Raising a lower bound with T1 and T2 operators, a few at a time: 7 electrons in 5 orbitals of the radical cation of formyl chloride with its C–Cl bond stretched to 2.30 Å

CHClO⁺, the radical cation of formyl chloride (SMILES O=CCl), with its C–Cl bond stretched from 1.70 to 2.30 Å. It lies in the xy plane. Bond lengths in Å: O–C 1.16. We keep 7 electrons in 5 localized ROHF/cc-pVDZ orbitals of the doublet, and freeze the other 24. Filled in the mean field: 1 = π(O–C), 2 = p(Cl), 3 = pz(Cl). Half filled: 4 = p′(Cl). Empty: 5 = π*(O–C).

Let a_p and b_p remove an up and a down electron from orbital p, and E_pq = a_p†a_q + b_p†b_q. Then H = Σ h_pq E_pq + ½ Σ (pq|rs) (E_pq E_rs − δ_qr E_ps) is defined by these rounded integrals, with h_pq = h_qp and (pq|rs) = (qp|rs) = (rs|pq). Any others are set to zero. That can drop small repulsion integrals. With that and the rounding, this H is only a model of the active space. Energies are in millihartree.
h11 = −2542, h22 = −2988, h33 = −2984, h44 = −2947, h55 = −2281, h12 = −5, h14 = −136, h15 = 63, h24 = −3, h25 = 2, h45 = −173
(11|11) = 588, (11|22) = 192, (11|33) = 193, (11|44) = 256, (11|55) = 516, (22|22) = 537, (22|33) = 475, (22|44) = 438, (22|55) = 252, (33|33) = 532, (33|44) = 436, (33|55) = 253, (44|44) = 460, (44|55) = 307, (55|55) = 540
(14|14) = 41, (15|15) = 148, (23|23) = 29, (24|24) = 26, (25|25) = 5, (34|34) = 26, (35|35) = 5, (45|45) = 64
(11|14) = −79, (11|15) = 59, (11|45) = −107, (22|14) = 46, (22|15) = −22, (22|45) = 86, (33|14) = 46, (33|15) = −22, (33|45) = 85, (44|14) = 38, (44|15) = −15, (44|45) = 70, (55|14) = −26, (55|15) = −36, (55|45) = −76
(12|24) = 4, (13|34) = 4, (14|15) = −61, (14|45) = 34, (15|45) = −17, (24|25) = 9, (34|35) = 9

E₀ is the lowest energy of this finite-basis H for 7 electrons with total spin 1/2. ⟨H⟩ is linear in the moments γ_pq = ⟨E_pq⟩ and Γ(pq|rs) = ⟨E_pq E_rs⟩ − δ_qr γ_ps, the spin-free one- and two-electron reduced density matrices (RDMs). As H is real, we can take the state to be real, with γ_pq = γ_qp and Γ(pq|rs) = Γ(rs|pq) = Γ(qp|sr). Minimizing ⟨H⟩ over all values of the moments that meet a chosen set of necessary conditions is a semidefinite program, and gives a lower bound (the variational 2-RDM method, or bootstrap).

Our operators are the excitations E_pq, the triplet excitations M_pq = √6 b_p†a_q, the singlet pairs S_pq = b_q a_p + b_p a_q, the triplet pairs T_pq = √6 a_q a_p, the hole pairs S† and T†, and c_p = √2 a_p and c†. The square roots only clear fractions. Averaging a state over all directions of its spin leaves γ and Γ unchanged, so we always do so, for trial states too. Then γ and Γ determine the averages of our operators' products, through ⟨a_p†a_q⟩ = γ_pq/2, ⟨a_p†b_r†b_s a_q⟩ = [2Γ(pq|rs) + Γ(ps|rq)]/6 and ⟨a_p†a_r†a_s a_q⟩ = [Γ(pq|rs) − Γ(ps|rq)]/6, and the same with a and b exchanged.

The N-representability conditions that we impose are:
- Sum rules, two for the number of electrons and one for the total spin: Σ γ_pp = 7, Σ_r Γ(pq|rr) = 6γ_pq and Σ Γ(pq|qp) = −12.
- The square O†O has ⟨O†O⟩ ≥ 0 for every real combination O of the operators in a chosen basis, so that their moment matrix ⟨A†B⟩ is positive semidefinite. It has a block for each type of operator, and the constant 1 counts as type E. Complete blocks give the P (S, T), Q (S†, T†) and G (E, M) conditions.

For a cubic operator O, the three-body terms cancel in the anticommutator {O†, O} = O†O + OO†, which we take as its square. So ⟨{O†, O}⟩ ≥ 0 is one more condition on the same moments (Erdahl). Cubic operators in the basis get blocks of their own, with entries ⟨{A†, B}⟩. The blocks Ec and Ma hold the products E_pq c_r (spin 1/2) and M_pq a_r (spin 3/2), and if complete they give the T2 condition. Sc and Ta hold S_pq c_r (spin 1/2) and T_pq a_r (spin 3/2), and give T1. Not all are independent, as S_pq c_r + S_qr c_p + S_rp c_q = 0. As in the T2′ condition, block Ec can also take linear operators L′ and L″, through ⟨(O + L′)†(O + L′) + (O + L″)(O + L″)†⟩ ≥ 0.

This H is small enough to diagonalize, so we do that first. To make a trial state, we take the main kets of the exact lowest state, and optimize and round their amplitudes. This trial state, which we don't normalize, gives an upper bound. In its kets, pq creates the singlet pair a_p†b_q† + a_q†b_p†, pp creates a_p†b_p†, and a lone p creates a_p†.
ψ = 200|11 33 44 2⟩ − 31|33 44 55 2⟩ − 30|11 22 33 4⟩ − 9|11 33 55 2⟩ − 6|14 33 55 2⟩ − 5|11 24 33 5⟩ + 5|11 33 45 2⟩ − 5|15 33 44 2⟩ + 5|22 33 55 4⟩ + 2|22 33 44 5⟩ − 2|22 33 45 1⟩ − |25 33 44 1⟩
Its energy is U ≈ −12821.123, and its correlation energy, counted from its first ket, is 28. The orbitals hold 1.95, 1.02, 2.00, 1.97 and 0.06 electrons. By the gap we mean U minus the lower bound, and by a gain or loss a rise or fall of the lower bound. We also use E₀ to judge our progress and decide when to stop.

We start with every linear and quadratic operator in the basis. The bound is then −12824.20.

At each step we look for single operators or small groups that would rule out the current minimizer, and shortlist them, mainly by cheap estimates that use ψ. We try each candidate by solving again, and keep the one that raises the bound most per operator. Those that we show or work through are picked afterwards: the winner, and a sample that favours large gains and violations. Choices are made before rounding, and ties or very near ties are broken arbitrarily. Gains, losses and computed bounds follow from the rounded gaps, so a very small gain or loss shows as zero. Moments, matrix entries, weights and other diagnostics are each rounded from unrounded values, so they can disagree in the last digits, or show as zero when small. Numbers are computed in floating point unless they are called proved. Proved bounds are rounded outwards, and the windows between them come from the printed numbers, as do percentages. By the minimizer we mean the optimal moments, taken near their analytic centre if they aren't unique.

The dual solution is a certificate: it writes ⟨H⟩ as the bound plus nonnegative terms, such as weighted squares. A term's slack is its value in ψ, so the slacks add up to the gap and show where the bound, or ψ, falls short. In a tight certificate, an operator's square can therefore have a large weight only if the operator nearly annihilates ψ. A certificate's split into squares isn't unique, so squares that we quote in different places can come from different splits.

Step 1. The gap is 3.08. We try 22 candidates, and show 11.
Terms with most slack, taking at most one from each block: the square of E11 + 0.99 E55 − 0.89 E45 − 1.96 + … with weight 85 has 0.8; the square of S55 − 0.25 S45 + 0.17 S11 + 0.14 S15 + … with weight 91 has 0.6; the square of M15 + 0.53 M55 + 0.23 M14 + 0.22 M41 + … with weight 30 has 0.29.
(a) The minimizer has γ44 = 1.91 (1.97 in ψ) and γ45 = 0.035 (0.066 in ψ; coefficient −346 in ⟨H⟩, counting every term with this moment). For A = M41a5, B = M51a5 and C = M51a4,
⟨{A†, A}⟩ = 3γ44 − 2Γ(11|44) + Γ(11|55) − Γ(14|41) − Γ(15|51) − 2Γ(44|55) − Γ(45|54) = 0.030
⟨{A†, B}⟩ = 3γ45 − 2Γ(11|45) − Γ(14|51) − 3Γ(45|55) = −0.017, ⟨{B†, B}⟩ = 3γ55 − Γ(11|55) − 2Γ(15|51) − 3Γ(55|55) = 0.005
⟨{A†, C}⟩ = −3Γ(45|45) = 0.44, ⟨{B†, C}⟩ = Γ(11|45) − Γ(14|51) − 3Γ(45|55) = 0.13, ⟨{C†, C}⟩ = 3γ55 + Γ(11|44) − 2Γ(11|55) − Γ(14|41) − Γ(15|51) − 2Γ(44|55) − Γ(45|54) = 5.68
So O = A + 0.9B − 0.1C has ⟨{O†, O}⟩ = −0.051, against 0.0082 in ψ.
Adding M41a5, M51a4 and M51a5 gains 0.77, though none of them helps alone.
(b) The minimizer has Γ(11|44) = 3.75 (3.84 in ψ) and Γ(14|41) = −1.88 (−1.92 in ψ; coefficient 41 in ⟨H⟩). For A = T14a5,
⟨{A†, A}⟩ = 6 − 3γ11 − 3γ44 − 3γ55 + Γ(11|44) + Γ(11|55) − Γ(14|41) − Γ(15|51) + Γ(44|55) − Γ(45|54) = −0.0045
So O = A has ⟨{O†, O}⟩ = −0.0045, against 0.0018 in ψ.
Adding T14a5 gains 0.03.
(c) The minimizer has Γ(44|44) = 1.84 (1.94 in ψ) and Γ(44|55) = 0.070 (0.102 in ψ). For A = S11c5, B = S44c5 and C = S11c4,
⟨{A†, A}⟩ = 8 − 8γ11 − 4γ55 + 4Γ(11|11) + 4Γ(11|55) = 0.03
⟨{A†, B}⟩ = 4Γ(14|14) = 0.091, ⟨{B†, B}⟩ = 8 − 8γ44 − 4γ55 + 4Γ(44|44) + 4Γ(44|55) = 0.06
⟨{A†, C}⟩ = −4γ45 + 4Γ(11|45) = 0.19, ⟨{B†, C}⟩ = −4Γ(14|15) = −0.05, ⟨{C†, C}⟩ = 8 − 8γ11 − 4γ44 + 4Γ(11|11) + 4Γ(11|44) = 7.56
So O = A − 0.8B − 0.03C has ⟨{O†, O}⟩ = −0.084, against 0.053 in ψ.
Adding S11c4, S11c5 and S44c5 gains 0.52, though none of them helps alone.
Gains from other candidates: E14c4, E15c5 and E55c1 → 0.15; E25c1 → 0.00; M22a5 and M54a5 → 0.18; M41a5 and M51a4 → 0.02; M41a5 and M51a5 → 0.02; M44a5 and M51a5 → 0.06; M54a5 → 0.05; S11c5 and S44c5 → 0.40.
We keep M41a5, M51a4 and M51a5.

Step 2. The gap is 2.307. We try 28 candidates, and show 8.
Slack in each block or other part of the certificate, leaving out any that rounds to zero: E 0.90, M 0.27, S 0.32, S† 0.33, T† 0.33, Ma 0.16.
(a) The minimizer has γ44 = 1.92 (1.97 in ψ) and γ45 = 0.045 (0.066 in ψ; coefficient −346 in ⟨H⟩). For A = M41a5, B = M51a5, C = M51a4 and D = M21a2,
⟨{A†, A}⟩ = 3γ44 − 2Γ(11|44) + Γ(11|55) − Γ(14|41) − Γ(15|51) − 2Γ(44|55) − Γ(45|54) = 0.0361
⟨{A†, B}⟩ = 3γ45 − 2Γ(11|45) − Γ(14|51) − 3Γ(45|55) = 0.0030, ⟨{B†, B}⟩ = 3γ55 − Γ(11|55) − 2Γ(15|51) − 3Γ(55|55) = 0.0115
⟨{A†, C}⟩ = −3Γ(45|45) = 0.387, ⟨{B†, C}⟩ = Γ(11|45) − Γ(14|51) − 3Γ(45|55) = 0.164, ⟨{C†, C}⟩ = 3γ55 + Γ(11|44) − 2Γ(11|55) − Γ(14|41) − Γ(15|51) − 2Γ(44|55) − Γ(45|54) = 5.71
⟨{A†, D}⟩ = −Γ(22|45) − 2Γ(24|52) = 0.158, ⟨{B†, D}⟩ = −Γ(22|55) − 2Γ(25|52) = 0.017, ⟨{C†, D}⟩ = −Γ(22|45) − 2Γ(24|52) = 0.16, ⟨{D†, D}⟩ = 3γ22 − Γ(11|22) − 2Γ(12|21) − 3Γ(22|22) = 2.78
So O = A + 0.8B − 0.1C − 0.06D has ⟨{O†, O}⟩ = −0.0069, against 0.011 in ψ.
Adding M21a2 gains 0.176.
(b) The minimizer has Γ(11|24) = 0.34 (0.28 in ψ; coefficient 0 in ⟨H⟩) and γ44 = 1.92 (1.97 in ψ). For A = M41a5, B = M21a5 and C = M51a4,
⟨{A†, A}⟩ = 3γ44 − 2Γ(11|44) + Γ(11|55) − Γ(14|41) − Γ(15|51) − 2Γ(44|55) − Γ(45|54) = 0.0361
⟨{A†, B}⟩ = 3γ24 − 2Γ(11|24) − Γ(12|41) − 2Γ(24|55) − Γ(25|54) = −0.0118, ⟨{B†, B}⟩ = 3γ22 − 2Γ(11|22) + Γ(11|55) − Γ(12|21) − Γ(15|51) − 2Γ(22|55) − Γ(25|52) = 0.0142
⟨{A†, C}⟩ = −3Γ(45|45) = 0.387, ⟨{B†, C}⟩ = −3Γ(25|45) = 0.032, ⟨{C†, C}⟩ = 3γ55 + Γ(11|44) − 2Γ(11|55) − Γ(14|41) − Γ(15|51) − 2Γ(44|55) − Γ(45|54) = 5.71
So O = A + 0.9B − 0.07C has ⟨{O†, O}⟩ = −0.0039, against 0.016 in ψ.
Adding M21a5 gains 0.060.
Gains from other candidates: E25c1 → 0.015; M11a2 → 0.023; M24a5 → 0.014; M41a2 → 0.163; S11c4, S11c5 and S44c5 → 0.292; S11c5 and S44c5 → 0.168.
We keep M21a2, which takes two electrons from π(O–C) and p(Cl) and puts one into p(Cl).

In tables, O combines the new operators, and perhaps some already in the basis, so that its square has a negative average at the minimizer.

Step 3. The gap is 2.131. We try 29 candidates, and show 7.
Terms with most slack: the square of E11 + E55 − 0.86 E45 − 1.93 + … with weight 58 has 0.6; the square of S55 + 0.22 S15 + 0.16 S11 − 0.11 S45 + … with weight 89 has 0.33; the square of M15 + 0.65 M55 + 0.36 M11 + 0.25 M41 + … with weight 26 has 0.25.
The minimizer has Γ(44|44) = 1.84 (1.94 in ψ) and Γ(44|55) = 0.070 (0.102 in ψ). For A = S11c5, B = S44c5 and C = S55c4,
⟨{A†, A}⟩ = 8 − 8γ11 − 4γ55 + 4Γ(11|11) + 4Γ(11|55) = 0.029
⟨{A†, B}⟩ = 4Γ(14|14) = 0.074, ⟨{B†, B}⟩ = 8 − 8γ44 − 4γ55 + 4Γ(44|44) + 4Γ(44|55) = 0.07
⟨{A†, C}⟩ = −4Γ(14|15) = −0.05, ⟨{B†, C}⟩ = 4γ45 − 4Γ(44|45) − 4Γ(45|55) = 0.02, ⟨{C†, C}⟩ = 8 − 4γ44 − 8γ55 + 4Γ(44|55) + 4Γ(55|55) = 0.34
So O = A − 0.7B + 0.2C has ⟨{O†, O}⟩ = −0.052, against 0.037 in ψ.
Adding S11c5, S44c5 and S55c4 gains 0.344, though none of them helps alone.
Other candidates:
add | O | ⟨{O†, O}⟩ | in ψ | gain
E25c1 | E25c1 | −0.0048 | 0.0063 | 0.003
M11a5 | M41a5 + M51a5 − 0.5 M11a5 − 0.1 M51a4 − 0.07 M21a2 | −0.0016 | 0.010 | 0.008
M21a5 | M21a5 + 0.9 M41a5 + 0.7 M51a5 − 0.1 M51a4 | −0.013 | 0.021 | 0.047
M44a5 | M51a5 + 0.8 M41a5 − 0.1 M44a5 − 0.08 M51a4 − 0.04 M21a2 | −0.0041 | 0.0057 | 0.090
S11c5, S44c5 | S11c5 − 0.8 S44c5 | −0.044 | 0.065 | 0.177
S14c5 | S14c5 | −0.0017 | 0.012 | 0.003
We keep S11c5, S44c5 and S55c4. Since S55c4 takes an electron from the nearly empty π*(O–C), and its adjoint puts an electron into the nearly full p′(Cl), both nearly annihilate ψ, and its square averages to only 0.28 there. The new certificate has S55c4 in the square of S11c5 − 0.5 S44c5 + 0.16 S55c4, with weight 16, and its cross terms with S55c4 supply −21 of the coefficient −122 of Γ(14|15) in ⟨H⟩.

Step 4. The gap is 1.787. We try 52 candidates, and show 6.
The minimizer has Γ(44|44) = 1.87 (1.94 in ψ) and γ55 = 0.063 (0.059 in ψ). For A = S11c5, B = S44c5, C = S55c1 and D = S55c4,
⟨{A†, A}⟩ = 8 − 8γ11 − 4γ55 + 4Γ(11|11) + 4Γ(11|55) = 0.0387
⟨{A†, B}⟩ = 4Γ(14|14) = 0.0622, ⟨{B†, B}⟩ = 8 − 8γ44 − 4γ55 + 4Γ(44|44) + 4Γ(44|55) = 0.1287
⟨{A†, C}⟩ = 4γ15 − 4Γ(11|15) − 4Γ(15|55) = −0.0067, ⟨{B†, C}⟩ = −4Γ(14|54) = 0.0129, ⟨{C†, C}⟩ = 8 − 4γ11 − 8γ55 + 4Γ(11|55) + 4Γ(55|55) = 0.031
⟨{A†, D}⟩ = −4Γ(14|15) = −0.0488, ⟨{B†, D}⟩ = 4γ45 − 4Γ(44|45) − 4Γ(45|55) = 0.012, ⟨{C†, D}⟩ = −4γ14 + 4Γ(14|55) = 0.031, ⟨{D†, D}⟩ = 8 − 4γ44 − 8γ55 + 4Γ(44|55) + 4Γ(55|55) = 0.34
So O = A − 0.5B + 0.3C + 0.1D has ⟨{O†, O}⟩ = −0.0021, against 0.013 in ψ.
Adding S55c1 gains 0.030.
Other candidates:
add | O | ⟨{O†, O}⟩ | in ψ | gain
E25c1, E45c1 | E25c1 − 0.4 E45c1 | −0.016 | 0.010 | 0.003
S14c5 | S14c5 − 0.4 S11c5 | −0.0078 | 0.0055 | 0.192
S44c1, S45c1, S55c1 | S45c1 − 0.7 S55c1 − 0.08 S44c1 | −0.022 | 0.012 | 0.758
S45c1 | S45c1 + 0.3 S11c5 + 0.2 S55c4 | −0.013 | 0.0094 | 0.172
S45c2 | S11c5 − 0.5 S44c5 + 0.15 S55c4 + 0.1 S45c2 | −0.00086 | 0.015 | 0.010
We keep S44c1, S45c1 and S55c1. To see why S45c1 and S44c1 go together, note that S45c1|11 33 45 2⟩ = S44c1|11 33 44 2⟩ and S45c1|11 24 33 5⟩ = −0.5 S44c1|11 33 44 2⟩. In ψ, |11 33 45 2⟩, |11 24 33 5⟩ and |11 33 44 2⟩ have amplitudes 5, −5 and 200, so they cancel in S45c1 − 0.037 S44c1. Its square averages to 0.0037 in ψ, against 0.014 for S45c1 alone. The new certificate has S44c1 in the square of S45c1 − 0.59 S55c1 + 0.14 S55c4 − 0.06 S44c1 + …, with weight 52, and its cross terms with S44c1 supply 15 of the coefficient 64 of Γ(45|45) in ⟨H⟩.

Step 5. The gap is 1.029. We try 46 candidates, and show 10.
Slack by part: E 0.15, M 0.12, S 0.07, S† 0.18, T† 0.20, Ma 0.09, Sc 0.22.
(a) The minimizer has Γ(11|44) = 3.77 (3.84 in ψ). For A = S14c5 and B = S44c5,
⟨{A†, A}⟩ = 4 − 2γ11 − 2γ44 − 2γ55 + 2Γ(11|44) + Γ(11|55) + 2Γ(14|41) + Γ(44|55) = 0.0065
⟨{A†, B}⟩ = −4γ14 + 4Γ(14|44) + 2Γ(14|55) = 0.0380, ⟨{B†, B}⟩ = 8 − 8γ44 − 4γ55 + 4Γ(44|44) + 4Γ(44|55) = 0.167
So O = A − 0.2B has ⟨{O†, O}⟩ = −0.0020, against 0.0034 in ψ.
Adding S14c5 gains 0.109.
(b) The minimizer has γ45 = 0.059 (0.066 in ψ; coefficient −346 in ⟨H⟩) and Γ(11|44) = 3.77 (3.84 in ψ). For A = S55c1, B = S45c1, C = S44c1 and D = S11c4,
⟨{A†, A}⟩ = 8 − 4γ11 − 8γ55 + 4Γ(11|55) + 4Γ(55|55) = 0.0264
⟨{A†, B}⟩ = −4γ45 + 2Γ(11|45) + 4Γ(45|55) = −0.0125, ⟨{B†, B}⟩ = 4 − 2γ11 − 2γ44 − 2γ55 + Γ(11|44) + Γ(11|55) + 2Γ(44|55) + 2Γ(45|54) = 0.0168
⟨{A†, C}⟩ = 4Γ(45|45) = −0.387, ⟨{B†, C}⟩ = −4γ45 + 2Γ(11|45) + 4Γ(44|45) = 0.251, ⟨{C†, C}⟩ = 8 − 4γ11 − 8γ44 + 4Γ(11|44) + 4Γ(44|44) = 7.31
⟨{A†, D}⟩ = −4Γ(15|45) = −0.220, ⟨{B†, D}⟩ = 2γ15 − 2Γ(11|15) − 2Γ(14|45) − 2Γ(15|44) = 0.115, ⟨{C†, D}⟩ = 4γ14 − 4Γ(11|14) − 4Γ(14|44) = −0.02, ⟨{D†, D}⟩ = 8 − 8γ11 − 4γ44 + 4Γ(11|11) + 4Γ(11|44) = 7.54
So O = A − 0.5B + 0.07C + 0.04D has ⟨{O†, O}⟩ = −0.0031, against 0.0010 in ψ.
Adding S11c4 gains 0.128.
(c) The minimizer has γ22 = 1.06 (1.02 in ψ). For A = S25c1 and B = S11c5,
⟨{A†, A}⟩ = 4 − 2γ11 − 2γ22 − 2γ55 + Γ(11|22) + Γ(11|55) + 2Γ(22|55) + 2Γ(25|52) = −0.0007
⟨{A†, B}⟩ = 2γ12 − 2Γ(11|12) − 2Γ(12|55) − 2Γ(15|52) = −0.0079, ⟨{B†, B}⟩ = 8 − 8γ11 − 4γ55 + 4Γ(11|11) + 4Γ(11|55) = 0.031
So O = A + 0.2B has ⟨{O†, O}⟩ = −0.0026, against 0.0067 in ψ.
Adding S25c1 gains 0.022.
Gains from other candidates: E25c1 → 0.000; M11a5 → 0.056; M21a5 → 0.033; M41a4 → 0.034; S11c2 → 0.054; S15c4 → 0.109; S55c2 → 0.103.
We keep S11c4, which takes three electrons from π(O–C) and p′(Cl).

Step 6. The gap is 0.901. We try 43 candidates, and show 9.
Terms with most slack: the square of T24† − 0.26 T12† + 0.03 T45† + 0.03 T14† + … with weight 32 has 0.16; the square of S11c5 + 0.42 S45c1 − 0.31 S44c5 + 0.18 S55c4 + … with weight 31 has 0.14.
add | O | ⟨{O†, O}⟩ | in ψ | gain
E25c1 | E25c1 | −0.027 | 0.0063 | 0.035
M11a2 | M11a2 | −0.015 | 0.0080 | 0.045
M21a4 | M41a5 − 0.05 M51a4 − 0.04 M21a2 + 0.02 M21a4 | −0.00046 | 0.0026 | 0.021
M41a2 | M41a5 + 0.13 M41a2 − 0.05 M51a4 − 0.02 M21a2 | −0.00057 | 0.0015 | 0.013
M41a4 | M41a5 − 0.1 M41a4 − 0.05 M51a4 − 0.04 M21a2 | −0.0013 | 0.0018 | 0.040
M54a5 | M41a5 + 0.4 M51a5 − 0.4 M54a5 − 0.05 M21a2 − 0.05 M51a4 | −0.0010 | 0.0035 | 0.021
S12c5 | S11c5 − 0.36 S44c5 + 0.2 S12c5 + 0.1 S55c4 − 0.02 S11c4 | −0.0011 | 0.0053 | 0.008
S15c4 | S15c4 + 0.5 S45c1 + 0.4 S11c5 | −0.0020 | 0.0016 | 0.045
S25c1 | S25c1 | −0.026 | 0.0062 | 0.056
We keep S25c1, which takes three electrons from π(O–C), p(Cl) and π*(O–C). Since S25c1 takes an electron from the nearly empty π*(O–C), and its adjoint puts an electron into the nearly full π(O–C), both nearly annihilate ψ, and its square averages to only 0.0062 there. The new certificate has S25c1 in the square of S11c5 + 0.94 S25c1 − 0.32 S44c5 + 0.1 S45c1 + …, with weight 2.8, and its cross terms with S25c1 supply −1.1 of the coefficient −6 of γ24 in ⟨H⟩.

Step 7. The gap is 0.845. We try 43 candidates, and show 8.
add | O | ⟨{O†, O}⟩ | in ψ | gain
M11a5 | M41a5 − 0.5 M11a5 − 0.06 M51a4 − 0.05 M21a2 | −0.00074 | 0.0020 | 0.020
S14c5 | S14c5 − 0.6 S11c5 − 0.1 S55c4 | −0.0039 | 0.0039 | 0.058
M22a5, M54a5 | M54a5 − 0.5 M51a5 − 0.06 M22a5 | −0.0064 | 0.0053 | 0.116
M51a2 | M41a5 + 0.3 M51a5 − 0.06 M51a4 − 0.045 M21a2 + 0.01 M51a2 | −0.00022 | 0.0024 | 0.003
S11c2 | S11c5 − 0.35 S44c5 + 0.1 S55c4 + 0.02 S11c2 − 0.02 S11c4 | −0.0010 | 0.0054 | 0.032
S12c5 | S11c5 + 0.7 S12c5 − 0.4 S44c5 − 0.04 S11c4 | −0.0045 | 0.011 | 0.016
S12c5, S14c2 | S11c5 + S12c5 − 0.4 S44c5 + 0.05 S14c2 − 0.04 S11c4 | −0.010 | 0.014 | 0.028
S15c4 | S15c4 + 0.5 S45c1 + 0.4 S11c5 | −0.0028 | 0.0016 | 0.058
We keep S14c5, which takes three electrons from π(O–C), p′(Cl) and π*(O–C). The new certificate has S14c5 in the square of S11c5 + 0.76 S45c1 − 0.72 S14c5 − 0.36 S55c1 + …, with weight 19, and its cross terms with S14c5 supply 21 of the coefficient 41 of Γ(14|41) in ⟨H⟩.

Step 8. The gap is 0.787. We try 45 candidates, and show 8.
add | O | ⟨{O†, O}⟩ | in ψ | gain
M11a2 | M41a5 + 0.3 M51a5 + 0.14 M11a2 − 0.057 M51a4 − 0.05 M21a2 | −0.00025 | 0.0027 | 0.008
M11a5 | M41a5 − 0.4 M11a5 − 0.06 M51a4 − 0.05 M21a2 | −0.0012 | 0.0022 | 0.051
M22a5, M54a5 | M54a5 − 0.5 M51a5 − 0.05 M22a5 | −0.0031 | 0.0038 | 0.103
M41a4 | M41a5 − 0.1 M41a4 − 0.05 M21a2 − 0.05 M51a4 | −0.0020 | 0.0030 | 0.061
S11c2 | S11c5 − 0.34 S44c5 + 0.1 S55c4 + 0.02 S11c2 − 0.02 S11c4 | −0.0017 | 0.0052 | 0.041
S24c1 | S25c1 + 0.04 S24c1 − 0.02 S44c1 | −0.0021 | 0.011 | 0.021
S45c2 | S25c1 − 0.4 S45c1 + 0.1 S45c2 − 0.08 S55c4 | −0.00063 | 0.0069 | 0.010
S55c2 | S45c1 + S55c4 + 0.18 S55c2 + 0.15 S11c4 + 0.1 S44c5 | −0.0043 | 0.011 | 0.025
We keep M41a4, which takes two electrons from π(O–C) and p′(Cl) and puts one into p′(Cl). The new certificate has M41a4 in the square of M41a5 + 0.2 M51a5 − 0.07 M41a4 − 0.06 M51a4 + …, with weight 50.

Step 9. The gap is 0.726. We try 42 candidates, and show 7.
(a) The minimizer has γ44 = 1.941 (1.969 in ψ) and Γ(45|54) = −0.042 (−0.047 in ψ; coefficient 64 in ⟨H⟩). For A = M54a5, B = M41a5 and C = M22a5,
⟨{A†, A}⟩ = 3γ55 − Γ(44|55) − 2Γ(45|54) − 3Γ(55|55) = 0.0061
⟨{A†, B}⟩ = −3Γ(14|54) = 0.0076, ⟨{B†, B}⟩ = 3γ44 − 2Γ(11|44) + Γ(11|55) − Γ(14|41) − Γ(15|51) − 2Γ(44|55) − Γ(45|54) = 0.019
⟨{A†, C}⟩ = −Γ(22|45) − 2Γ(24|52) = 0.127, ⟨{B†, C}⟩ = −2Γ(12|24) − Γ(14|22) = 0.002, ⟨{C†, C}⟩ = 3γ22 − 3Γ(22|22) − Γ(22|55) − 2Γ(25|52) = 2.85
So O = A − 0.4B − 0.04C has ⟨{O†, O}⟩ = −0.0025, against 0.0032 in ψ.
Adding M22a5 and M54a5 gains 0.105, and separately they gain 0.000 and 0.052.
(b) The minimizer has Γ(11|12) = −0.009 (0.001 in ψ; coefficient 0 in ⟨H⟩) and γ22 = 1.052 (1.022 in ψ). For A = S11c5, B = S12c5, C = S44c5 and D = S11c4,
⟨{A†, A}⟩ = 8 − 8γ11 − 4γ55 + 4Γ(11|11) + 4Γ(11|55) = 0.0289
⟨{A†, B}⟩ = −4γ12 + 4Γ(11|12) + 2Γ(12|55) = 0.0014, ⟨{B†, B}⟩ = 4 − 2γ11 − 2γ22 − 2γ55 + 2Γ(11|22) + Γ(11|55) + 2Γ(12|21) + Γ(22|55) = 0.0086
⟨{A†, C}⟩ = 4Γ(14|14) = 0.0535, ⟨{B†, C}⟩ = 4Γ(14|24) = 0.0150, ⟨{C†, C}⟩ = 8 − 8γ44 − 4γ55 + 4Γ(44|44) + 4Γ(44|55) = 0.165
⟨{A†, D}⟩ = −4γ45 + 4Γ(11|45) = 0.250, ⟨{B†, D}⟩ = 2Γ(12|45) = 0.100, ⟨{C†, D}⟩ = −4Γ(14|15) = −0.05, ⟨{D†, D}⟩ = 8 − 8γ11 − 4γ44 + 4Γ(11|11) + 4Γ(11|44) = 7.58
So O = A + 0.8B − 0.4C − 0.05D has ⟨{O†, O}⟩ = −0.0054, against 0.013 in ψ.
Adding S12c5 gains 0.023.
Gains from other candidates: M11a5 → 0.013; S11c2 → 0.046; S24c5 → 0.004; S33c5 → 0.011; S55c2 → 0.034.
We keep M22a5 and M54a5. The new certificate has M22a5 in the square of M41a5 − 0.53 M54a5 + 0.29 M51a5 + 0.023 M22a5 + …, with weight 51.

Step 10. The gap is 0.621. We try 41 candidates, and show 9.
Slack by part: E 0.06, M 0.06, S 0.12, S† 0.13, T† 0.04, Ma 0.12, Sc 0.09.
add | O | ⟨{O†, O}⟩ | in ψ | gain
E25c1 | E25c1 | −0.0012 | 0.0063 | 0.000
E52c5, E55c2 | E52c5 + 0.5 E55c2 | −0.0036 | 0.0031 | 0.004
M21a4 | M41a5 − 0.4 M41a4 − 0.07 M21a4 − 0.06 M51a4 − 0.04 M21a2 | −0.0023 | 0.0016 | 0.045
M31a3 | M41a5 + 0.2 M51a5 − 0.15 M31a3 − 0.06 M41a4 − 0.055 M51a4 − 0.04 M21a2 | −0.00024 | 0.0016 | 0.005
M33a5 | M54a5 − 0.42 M51a5 − 0.16 M33a5 − 0.12 M41a5 − 0.045 M22a5 + 0.01 M21a2 | −0.00012 | 0.0032 | 0.003
S11c2 | S11c5 − 0.34 S44c5 − 0.04 S11c4 + 0.03 S11c2 | −0.0013 | 0.0067 | 0.025
S15c2, S24c1, S25c4 | S25c1 − 0.3 S25c4 − 0.2 S15c2 + 0.03 S24c1 | −0.0056 | 0.0066 | 0.033
S25c4 | S25c1 − 0.3 S25c4 | −0.0031 | 0.0037 | 0.011
S55c2 | S55c1 + 0.6 S55c4 + 0.12 S11c4 + 0.1 S55c2 + 0.07 S44c1 | −0.0027 | 0.0024 | 0.022
We keep M21a4, which takes two electrons from π(O–C) and p′(Cl) and puts one into p(Cl).

Steps 11 to 20, showing only what we keep:
step | gap | add | O | ⟨{O†, O}⟩ | in ψ | gain
11 | 0.576 | S11c2 | S11c5 − 0.33 S44c5 + 0.07 S55c4 + 0.03 S11c2 − 0.03 S11c4 | −0.0012 | 0.0064 | 0.027
12 | 0.549 | M52a5 | M54a5 − 0.5 M51a5 − 0.14 M52a5 − 0.05 M22a5 | −0.00020 | 0.0038 | 0.014
13 | 0.535 | M41a2 | M41a5 + 0.13 M41a2 − 0.05 M51a4 − 0.01 M21a2 | −0.00041 | 0.00090 | 0.014
14 | 0.521 | S55c2 | S45c1 + S55c4 + 0.15 S55c2 + 0.14 S11c4 + 0.1 S44c5 + 0.02 S11c2 | −0.0033 | 0.0015 | 0.020
15 | 0.501 | M21a5 | M41a5 + 0.4 M21a5 − 0.2 M41a4 − 0.06 M51a4 − 0.05 M21a4 − 0.03 M21a2 | −0.00091 | 0.0014 | 0.016
16 | 0.485 | S14c2 | S14c5 − 0.6 S25c1 + 0.6 S45c1 − 0.5 S11c5 + 0.02 S14c2 | −0.00041 | 0.0040 | 0.016
17 | 0.469 | M11a2 | (no short one found with round coefficients and a sizeable violation) | – | – | 0.009
18 | 0.460 | S25c4 | S25c1 − 0.3 S25c4 | −0.0013 | 0.0037 | 0.007
19 | 0.453 | S12c5 | S11c5 − 0.7 S12c5 − 0.32 S44c5 + 0.17 S55c4 − 0.03 S14c2 + 0.02 S11c2 | −0.00039 | 0.0074 | 0.007
20 | 0.446 | S12c4 | S25c1 − 0.28 S25c4 − 0.03 S12c4 − 0.02 S14c2 − 0.01 S11c2 − 0.007 S44c1 | −0.00046 | 0.0042 | 0.008

At steps 12 and 17 we also tried adding many operators at once and pruning them, but got no better small group. With 27 operators added, the bound is −12821.561 and the gap is 0.438. We stop here, after trying two more steps and undoing them, because they gain little per operator. The first one's best candidate, S33c5, would gain only 0.004. Adding many operators at once and pruning them gives no better small group.

Gains from completing one block: Ec → 0.352; Ma → 0.017; Sc → 0.013; Ta → 0.000.
Completing every cubic block would leave a gap of 0.082.

To see which of the first 18 choices still matter, we take each out of the final basis in turn:
operators | gain when added | loss if removed now
M41a5, M51a4, M51a5 | 0.77 | 0.289
M21a2 | 0.176 | 0.119
S11c5, S44c5, S55c4 | 0.344 | 0.588
S44c1, S45c1, S55c1 | 0.758 | 0.685
S11c4 | 0.128 | 0.062
S25c1 | 0.056 | 0.032
S14c5 | 0.058 | 0.109
M41a4 | 0.061 | 0.072
M22a5, M54a5 | 0.105 | 0.120
M21a4 | 0.045 | 0.041
S11c2 | 0.027 | 0.012
M52a5 | 0.014 | 0.015
M41a2 | 0.014 | 0.020
S55c2 | 0.020 | 0.038
M21a5 | 0.016 | 0.025
S14c2 | 0.016 | 0.012
M11a2 | 0.009 | 0.010
S25c4 | 0.007 | 0.010

Call an orbital full if it holds over 1.5 electrons in ψ, empty if under 0.5, and otherwise half-full. This is what the bound loses when a whole class of operators is taken out of the basis, leaving aside the constant and any linear operators:
block | takes electrons from | puts them into | operators | loss
Ma | full, half-full | full | 2 | 0.030
Ma | full, half-full | half-full | 1 | 0.119
Ma | full, full | half-full | 1 | 0.041
Ma | empty, full | half-full | 1 | 0.025
Ma | empty, half-full | half-full | 1 | 0.049
Ma | full, full | full | 1 | 0.072
Ma | empty, full | full | 1 | 0.191
Ma | full, full | empty | 1 | 0.172
Ma | empty, full | empty | 2 | 0.151
Ma | empty, half-full | empty | 1 | 0.015
Sc | full, full, half-full | – | 3 | 0.049
Sc | full, full, full | – | 2 | 0.565
Sc | empty, full, full | – | 4 | 1.234
Sc | empty, full, half-full | – | 3 | 0.048
Sc | empty, empty, full | – | 2 | 0.630
Sc | empty, empty, half-full | – | 1 | 0.038

A cheaper search takes the candidate with the highest score per operator at each step, without trying the others. Let −v be the lowest eigenvalue that the candidate's block would have at the minimizer, and s the average in ψ of that eigenvector's square. To offset the factors √6, we divide the violations in blocks Ma and Ta by 1.5 before comparing them. From the same start, each score picks up to 13 operators, and stops sooner if it finds no candidate that fits. These are its picks, and the gap after each:
By the violation v: S11c5 and S44c5 → 2.680; E21c5 and E25c1 → 2.573; S55c4 → 2.378; S44c1, S45c1 and S55c1 → 1.194; E24c1 → 1.176; S11c4 → 0.924; S14c5 → 0.892; S24c1 and S25c1 → 0.863.
By the relative violation v/(v + s): T14a5 → 3.05; M54a5 → 3.03; M22a5 → 2.896; M51a5 → 2.766; M41a5 → 2.607; M51a4 → 2.182; M21a5 → 2.124; M41a2 → 2.032; M11a2 → 2.010; M44a5 → 1.903; M41a4 → 1.796; M11a5 → 1.629; M21a4 → 1.549.
By their product v²/(v + s): S11c5 and S44c5 → 2.680; E21c5 and E25c1 → 2.573; S11c4, S44c1, S45c1 and S55c1 → 1.120; S55c4 → 0.956; S24c1, S25c1 and S25c4 → 0.899; S12c5 → 0.862.
The search above left 0.787 after 13 operators.

The sum-of-squares certificate for the conditions that we chose, rounded to rational numbers and verified in exact arithmetic, proves E₀ ≥ −12821.562. These are some of its main squares:
weight | operator | slack
113 | S11† − 0.18 S45† + 0.16 S44† + 0.16 S55† + … | 0.001
98 | S55 − 0.18 S15 + 0.15 S11 − 0.05 S14 + … | 0.122
85 | S45c1 − 0.37 S55c1 + 0.33 S11c5 + 0.25 S14c5 + … | 0.035
73 | M41a5 − 0.4 M54a5 + 0.24 M51a5 − 0.12 M41a4 + … | 0.075
48 | S14c5 − 0.22 S55c4 − 0.17 S44c5 − 0.16 S55c1 + … | 0.044
3.8 | S11c5 + 0.41 S25c1 + 0.38 S55c1 − 0.33 S44c5 + … | 0.018
Note that S55|33 44 55 2⟩ = S11|11 33 44 2⟩. These kets have amplitudes −31 and 200 in ψ, so they cancel in S55 + 0.15 S11. Its square averages to 0.015 in ψ, against 0.11 for S55 alone.

With the trial state, we have proved −12821.562 ≤ E₀ ≤ −12821.122, a window of 0.440, or 1.6% of ψ's correlation energy. Our earlier diagonalization gave E₀ ≈ −12821.192, so the lower bound is off by 0.370 and the upper by 0.070.